BH₃⁷⁺ as a puckered square: a lower bound from the local energy of a combination of Slater functions

An electron moves around these fixed nuclei, with positions (x, y, z) in bohr:
  1: charge 5 at (0.007, 0, 0.002)
  2: charge 1 at (−0.227, 0.234, −0.15)
  3: charge 1 at (−0.227, −0.234, −0.15)
  4: charge 1 at (−0.461, 0, 0.002)
E is the ground-state energy. In atomic units, without the constant repulsion between the nuclei, H = −∇²/2 + V, where V is the sum over the nuclei of −(charge)/(distance from the nucleus). Write Δ for ∇².
A variational calculation with many Gaussians gives E ≈ −20.047 (computed). The task is to prove a lower bound without a basis set.

Terms that are alike share a coefficient, and are written as sums:
  Σ is over all the nuclei
  Σ_A is over nucleus 1
  Σ_B is over nuclei 2 and 3
  Σ_K is over the pairs (1, 2) and (1, 3), 0.36 apart
  Σ_L is over the pairs (2, 4) and (3, 4), 0.36 apart
  Σ_M is over the pair (1, 4), 0.47 apart
  Σ_N is over the pair (2, 3), 0.47 apart
  Σ_T is over the triple (1, 2, 3)
Inside a sum, a, b and d are the electron's distances from the first, second and third nucleus. So |∇a| = 1 and Δa = 2/a, and c = ∇a·∇b is the cosine of the angle between the directions to the two nuclei. Also r² = x² + y² + z².

For a positive function P, which may have cusps but no kink across a surface, the local energy of φ = P is
  W = Hφ/φ = V − ΔP/(2P).
For any state ψ, integration by parts gives ⟨ψ|H − W|ψ⟩ = ∫|∇ψ − ψ∇φ/φ|²/2 ≥ 0, so E ≥ inf W (Barta's inequality). If P is a linear combination of fixed functions, W ≥ a given bound is one linear constraint on the coefficients for each point, so the best bound comes from linear programs, and needs no integrals. Only a few constraints are active. Adding a multiple of f to P changes W at the rate ((V − W)f − Δf/2)/P. The sum of these rates, weighted by the active constraints' Lagrange multipliers, is the rate at which the best bound starts to change, so it gives the coefficient's sign. The exception is an f that outgrows P far away, as a negative coefficient would then make P negative. Limits are for ε → 0⁺. Where W diverges, the constraint is that its leading coefficient is not negative, and the rates are those of that coefficient. The rates use the printed coefficients. Multipliers and optimized values are only computed. The multipliers add up to 1, apart from those where W diverges, and negligible ones are left out. “Proved” means that P > 0 and W ≥ the bound were verified for all configurations by interval arithmetic on boxes, with 1/r as a coordinate far away, and with each pole bounded through its coefficient. Proved bounds are rounded down, and the gaps and their percentages come from the bounds and E as printed.

Far away, W tends to −k²/2 if P falls off as exp(−kr), so the bound can only approach E if k ≤ √(−2E) ≈ 6.33. Start with equal orbitals on all the nuclei, P = Σ(exp(−5.5a)). At a nucleus, W has a pole with coefficient 5.5/P minus the charge. For one nucleus of each kind:
  nucleus 1: P ≈ 1.346, coefficient −0.914
  nucleus 2: P ≈ 1.346, coefficient 3.086
  nucleus 4: P ≈ 1.346, coefficient 3.086
A negative pole leaves W unbounded below, so this gives no bound.

Each new term comes from a scan of simple ones, with exponents and constants sized from the variational calculation. Every candidate in turn is added, with all the coefficients roughly optimized, and is set aside if that fails or makes them very large. One of the rest is picked by how close its bound comes to the computed E, with a penalty for a long formula. The other candidates shown are sampled afterwards, favouring those that gain, but leaving out any that beat it or nearly tie. Pairs of the candidates shown are tried too, though some may be skipped. A pair is kept only if it looks clearly better than those tried that include the term picked and have no tiny coefficient. The search also tries dropping a term that it added earlier. These tries are reported only when they are adopted.

Round 1. About 140 candidates are tried for a term βf, including these:
  f = Σ_A(exp(−5.5a)), Δf = Σ_A((30.25 − 11/a) exp(−5.5a)).
  f = Σ_L(ab exp(−2.75a − 2.75b)), Δf = Σ_L((2a/b + 2b/a − 5.5a(2 + c) − 5.5b(2 + c) + 2c + 15.125ab(1 + c)) exp(−2.75a − 2.75b)). It outgrows P far away, so β ≥ 0.
  f = Σ_M(exp(−5.5a)/(1 + b)), Δf = Σ_M((−11/(a(1 + b)) + 30.25/(1 + b) − 2/(b(1 + b)²) + 11c/(1 + b)² + 2/(1 + b)³) exp(−5.5a)).
  f = Σ_M(a exp(−5.5b)), Δf = Σ_M((2/a − 11a/b + 30.25a − 11c) exp(−5.5b)). It outgrows P far away, so β ≥ 0.
With all the coefficients optimized again:
  f | best β | bound
  Σ_A(exp(−5.5a)) | 11 | −25.3
  Σ_L(ab exp(−2.75a − 2.75b)) | no bound
  Σ_M(exp(−5.5a)/(1 + b)) | 14 | −22.8
  Σ_M(a exp(−5.5b)) | no bound
Keep Σ_M(exp(−5.5a)/(1 + b)), so that P = Σ(exp(−5.5a)) + β Σ_M(exp(−5.5a)/(1 + b)).
With β = 14, E ≥ −22.8 is proved, which leaves a gap of 2.8 to the computed E.
At the optimum, the active constraint is:
  (1) (−0.11, 0.11, −0.18), 0.17 from nucleus 2: multiplier 1

Round 2. About 140 candidates are tried for a term γf, including these:
  f = Σ_K((b − a) exp(−5.5b)), Δf = Σ_K((−2/a + 2/b − 22 + 11a/b − 30.25a + 30.25b + 11c) exp(−5.5b)).
  f = Σ_L(exp(−5.5a − 2.75b)), Δf = Σ_L((−11/a − 5.5/b + 7.5625(5 + 4c)) exp(−5.5a − 2.75b)).
  f = Σ_K(exp(−4.4a − 1.1b)), Δf = Σ_K((−8.8/a − 2.2/b + 1.21(17 + 8c)) exp(−4.4a − 1.1b)).
  f = Σ_M(ab exp(−5a − 5b)), Δf = Σ_M((2a/b + 2b/a − 10a(2 + c) − 10b(2 + c) + 2c + 50ab(1 + c)) exp(−5a − 5b)).
  f = Σ_M(ab exp(−7.5a − 7.5b)), Δf = Σ_M((2a/b + 2b/a − 15a(2 + c) − 15b(2 + c) + 2c + 112.5ab(1 + c)) exp(−7.5a − 7.5b)).
With all the coefficients optimized again:
  f | rate at (1) | best γ | bound
  Σ_K((b − a) exp(−5.5b)) | 0.83 | 1.2 | −21.86
  Σ_L(exp(−5.5a − 2.75b)) | −0.044 | no gain (meaning under about 1% of what is left to gain)
  Σ_K(exp(−4.4a − 1.1b)) | 0.68 | 4.3 | −21.61
  Σ_M(ab exp(−5a − 5b)) | 0.0096 | 92 | −22.21
  Σ_M(ab exp(−7.5a − 7.5b)) | 0.0021 | 210 | −22.58
Keep Σ_K(exp(−4.4a − 1.1b)), so that P = Σ(exp(−5.5a)) + β Σ_M(exp(−5.5a)/(1 + b)) + γ Σ_K(exp(−4.4a − 1.1b)).
With γ = 4 and β = 16, E ≥ −21.63 is proved, which leaves a gap of 1.6.
At the optimum, the active constraints are:
  (1) (−0.26, 0, −0.22), 0.25 from nuclei 2 and 3: multiplier 0.81
  (2) (0.08, 0, 0.01), 0.073 from nucleus 1: multiplier 0.19

Round 3. So far k = 5.5. Try other values in P = Σ(exp(−ka)) + β Σ_M(exp(−ka)/(1 + b)) + γ Σ_K(exp(−0.8ka − 0.2kb)), optimizing the coefficients for each:
  k = 4.5: no bound
  k = 5: no bound
  k = 5.5: −21.61
  k = 5.9: −21.77
  k = 6.3: −22.56
So k stays at 5.5.

Round 4. About 140 candidates are tried for a term δf, including these:
  f = r² exp(−5.5√(0.05 + r²)), Δf = (6 + 30.25r⁴/(0.05 + r²) + 5.5r⁴/((0.05 + r²)√(0.05 + r²)) − 38.5r²/√(0.05 + r²)) exp(−5.5√(0.05 + r²)). It outgrows P far away, so δ ≥ 0.
  f = Σ_T(abd exp(−1.9a − 1.9b − 1.9d)).
  f = Σ_L(exp(−2.75a − 2.75b)), Δf = Σ_L((−5.5/a − 5.5/b + 15.125(1 + c)) exp(−2.75a − 2.75b)).
  f = Σ_N(exp(−5.5b)/(0.3 + a) + exp(−5.5a)/(0.3 + b)), Δf = Σ_N((−11/(a(0.3 + b)) + 30.25/(0.3 + b) − 2/(b(0.3 + b)²) + 11c/(0.3 + b)² + 2/(0.3 + b)³) exp(−5.5a) + (−11/(b(0.3 + a)) + 30.25/(0.3 + a) − 2/(a(0.3 + a)²) + 11c/(0.3 + a)² + 2/(0.3 + a)³) exp(−5.5b)).
With all the coefficients optimized again:
  f | rates at (1), (2) | weighted sum | best δ | bound
  r² exp(−5.5√(0.05 + r²)) | 0.0058, −0.067 | −0.0080 | no gain
  Σ_T(abd exp(−1.9a − 1.9b − 1.9d)) | −0.0070, −0.039 | −0.013 | no gain
  Σ_L(exp(−2.75a − 2.75b)) | 0.85, −0.68 | 0.56 | 0.45 | −21.50
  Σ_N(exp(−5.5b)/(0.3 + a) + exp(−5.5a)/(0.3 + b)) | 3.6, −1.4 | 2.7 | 0.64 | −21.24
Keep Σ_N(exp(−5.5b)/(0.3 + a) + exp(−5.5a)/(0.3 + b)), so that P = Σ(exp(−5.5a)) + β Σ_M(exp(−5.5a)/(1 + b)) + γ Σ_K(exp(−4.4a − 1.1b)) + δ Σ_N(exp(−5.5b)/(0.3 + a) + exp(−5.5a)/(0.3 + b)).
With δ = 0.6, γ = 7 and β = 37, E ≥ −21.26 is proved, which leaves a gap of 1.2.
At the optimum, the active constraints are:
  (1) (0.12, 0, −0.01), 0.11 from nucleus 1: multiplier 0.64
  (2) (−0.08, 0.22, −0.14), 0.15 from nucleus 2: multiplier 0.34
  (3) (−0.45, 0, −0.21), 0.21 from nucleus 4: multiplier 0.02

Round 5. About 140 candidates are tried for a term ηf, including these:
  f = Σ_B(a exp(−15a)), Δf = Σ_B((2/a − 60 + 225a) exp(−15a)).
  f = Σ_M((a² − b²) exp(−15a)), Δf = Σ_M((−90a + 30b²/a + 225a² − 225b² + 60bc) exp(−15a)).
  f = Σ_B(a exp(−10a)), Δf = Σ_B((2/a − 40 + 100a) exp(−10a)).
  f = Σ_K((a − b) exp(−5.5a)), Δf = Σ_K((2/a − 2/b − 22 + 11b/a + 30.25a − 30.25b + 11c) exp(−5.5a)).
  f = Σ_M((a² − b²) exp(−10a)), Δf = Σ_M((−60a + 20b²/a + 100a² − 100b² + 40bc) exp(−10a)).
With all the coefficients optimized again:
  f | rates at (1), (2), (3) | weighted sum | best η | bound
  Σ_B(a exp(−15a)) | −0.0050, 0.058, −0.036 | 0.016 | no gain
  Σ_M((a² − b²) exp(−15a)) | −0.11, 0.022, −0.00058 | −0.063 | −4.4 | −21.13
  Σ_B(a exp(−10a)) | −0.022, 0.10, 0.013 | 0.020 | 2.5 | −21.20
  Σ_K((a − b) exp(−5.5a)) | −0.38, 0.26, 0.066 | −0.15 | −2.2 | −20.99
  Σ_M((a² − b²) exp(−10a)) | −0.21, 0.038, 0.0037 | −0.12 | −5.1 | −20.78
Keep Σ_M((a² − b²) exp(−10a)), so that P = Σ(exp(−5.5a)) + β Σ_M(exp(−5.5a)/(1 + b)) + γ Σ_K(exp(−4.4a − 1.1b)) + δ Σ_N(exp(−5.5b)/(0.3 + a) + exp(−5.5a)/(0.3 + b)) + η Σ_M((a² − b²) exp(−10a)).
With η = −5, δ = 0.5, γ = 8 and β = 18, E ≥ −20.79 is proved, which leaves a gap of 0.74.
At the optimum, the active constraints are:
  (1) (−0.02, 0, −0.21), 0.21 from nucleus 1: multiplier 0.42
  (2) (0.05, 0, 0.13), 0.14 from nucleus 1: multiplier 0.3
  (3) (−0.4, 0, −0.17), 0.18 from nucleus 4: multiplier 0.28

Round 6. About 140 candidates are tried for a term ζf, including these:
  f = Σ_K(ab exp(−5a − 5b)), Δf = Σ_K((2a/b + 2b/a − 10a(2 + c) − 10b(2 + c) + 2c + 50ab(1 + c)) exp(−5a − 5b)).
  f = Σ_K(exp(−5.5a − 2.75b)), Δf = Σ_K((−11/a − 5.5/b + 7.5625(5 + 4c)) exp(−5.5a − 2.75b)).
  f = Σ_M((a − b)² exp(−2.75a − 2.75b)), Δf = Σ_M((4(a − b)/a − 5.5(a − b)²/a − 4(a − b)/b − 5.5(a − b)²/b + 4(1 − c) + 15.125(1 + c)(a − b)²) exp(−2.75a − 2.75b)).
  f = Σ_L((a² − b²) exp(−10a)), Δf = Σ_L((−60a + 20b²/a + 100a² − 100b² + 40bc) exp(−10a)).
  f = Σ_A(a² exp(−10a)), Δf = Σ_A((6 − 60a + 100a²) exp(−10a)).
  f = Σ_A(a² exp(−15a)), Δf = Σ_A((6 − 90a + 225a²) exp(−15a)).
  f = Σ_M(ab exp(−5a − 5b)).
With all the coefficients optimized again:
  f | rates at (1), (2), (3) | weighted sum | best ζ | bound
  Σ_K(ab exp(−5a − 5b)) | 0.011, −0.0032, 0.015 | 0.0079 | 34 | −20.60
  Σ_K(exp(−5.5a − 2.75b)) | 0.082, −0.14, −0.16 | −0.052 | −0.89 | −20.75
  Σ_M((a − b)² exp(−2.75a − 2.75b)) | −0.0015, 0.028, 0.021 | 0.014 | no gain
  Σ_L((a² − b²) exp(−10a)) | 0.035, 0.0082, 0.14 | 0.056 | 2.0 | −20.68
  Σ_A(a² exp(−10a)) | 0.0080, −0.0058, −0.00020 | 0.0016 | no gain
  Σ_A(a² exp(−15a)) | 0.0043, 0.0067, −0.0018 | 0.0033 | 14 | −20.75
  Σ_M(ab exp(−5a − 5b)) | 0.0017, −0.0019, 0.012 | 0.0035 | 48 | −20.67
Keep Σ_K(ab exp(−5a − 5b)), so that P = Σ(exp(−5.5a)) + β Σ_M(exp(−5.5a)/(1 + b)) + γ Σ_K(exp(−4.4a − 1.1b)) + δ Σ_N(exp(−5.5b)/(0.3 + a) + exp(−5.5a)/(0.3 + b)) + η Σ_M((a² − b²) exp(−10a)) + ζ Σ_K(ab exp(−5a − 5b)).
With ζ = 34, η = −7, δ = 0.4, γ = 8.6 and β = 22.4, E ≥ −20.62 is proved, which leaves a gap of 0.57.
At the optimum, the active constraints are:
  (1) (0.01, 0, −0.13), 0.13 from nucleus 1: multiplier 0.55
  (2) (−0.4, 0, −0.17), 0.18 from nucleus 4: multiplier 0.32
  (3) (0.01, 0, 0.1), 0.098 from nucleus 1: multiplier 0.07
  (4) (−0.16, 0.19, −0.08), 0.11 from nucleus 2: multiplier 0.06

Round 7. About 140 candidates are tried for a term κf, including these:
  f = Σ_L(exp(−4.4a − 1.1b)), Δf = Σ_L((−8.8/a − 2.2/b + 1.21(17 + 8c)) exp(−4.4a − 1.1b)).
  f = Σ_L(exp(−5.5b)/(0.3 + a)), Δf = Σ_L((−11/(b(0.3 + a)) + 30.25/(0.3 + a) − 2/(a(0.3 + a)²) + 11c/(0.3 + a)² + 2/(0.3 + a)³) exp(−5.5b)).
  f = Σ_K(exp(−5.5a)/(1 + b)), Δf = Σ_K((−11/(a(1 + b)) + 30.25/(1 + b) − 2/(b(1 + b)²) + 11c/(1 + b)² + 2/(1 + b)³) exp(−5.5a)).
  f = Σ_L(exp(−2.75a − 2.75b)).
With all the coefficients optimized again:
  f | rates at (1), (2), (3), (4) | weighted sum | best κ | bound
  Σ_L(exp(−4.4a − 1.1b)) | −0.40, 0.80, −0.41, 0.77 | 0.054 | 0.62 | −20.59
  Σ_L(exp(−5.5b)/(0.3 + a)) | −0.45, 4.2, −0.50, −0.23 | 1.0 | 0.15 | −20.56
  Σ_K(exp(−5.5a)/(1 + b)) | 0.14, −0.17, 0.12, −0.028 | 0.029 | 4.4 | −20.50
  Σ_L(exp(−2.75a − 2.75b)) | −0.32, 1.7, −0.36, 0.22 | 0.36 | 0.36 | −20.56
Keep Σ_K(exp(−5.5a)/(1 + b)), so that P = Σ(exp(−5.5a)) + β Σ_M(exp(−5.5a)/(1 + b)) + γ Σ_K(exp(−4.4a − 1.1b)) + δ Σ_N(exp(−5.5b)/(0.3 + a) + exp(−5.5a)/(0.3 + b)) + η Σ_M((a² − b²) exp(−10a)) + ζ Σ_K(ab exp(−5a − 5b)) + κ Σ_K(exp(−5.5a)/(1 + b)).
With κ = 4.4, ζ = 50, η = −3.4, δ = 0.35, γ = 3.9 and β = 15, E ≥ −20.51 is proved, which leaves a gap of 0.46.

In all, P = Σ(exp(−5.5a)) + 15 Σ_M(exp(−5.5a)/(1 + b)) + 3.9 Σ_K(exp(−4.4a − 1.1b)) + 0.35 Σ_N(exp(−5.5b)/(0.3 + a) + exp(−5.5a)/(0.3 + b)) − 3.4 Σ_M((a² − b²) exp(−10a)) + 50 Σ_K(ab exp(−5a − 5b)) + 4.4 Σ_K(exp(−5.5a)/(1 + b))
gives E ≥ −20.51. The gap is 2.3% of the binding energy, −E.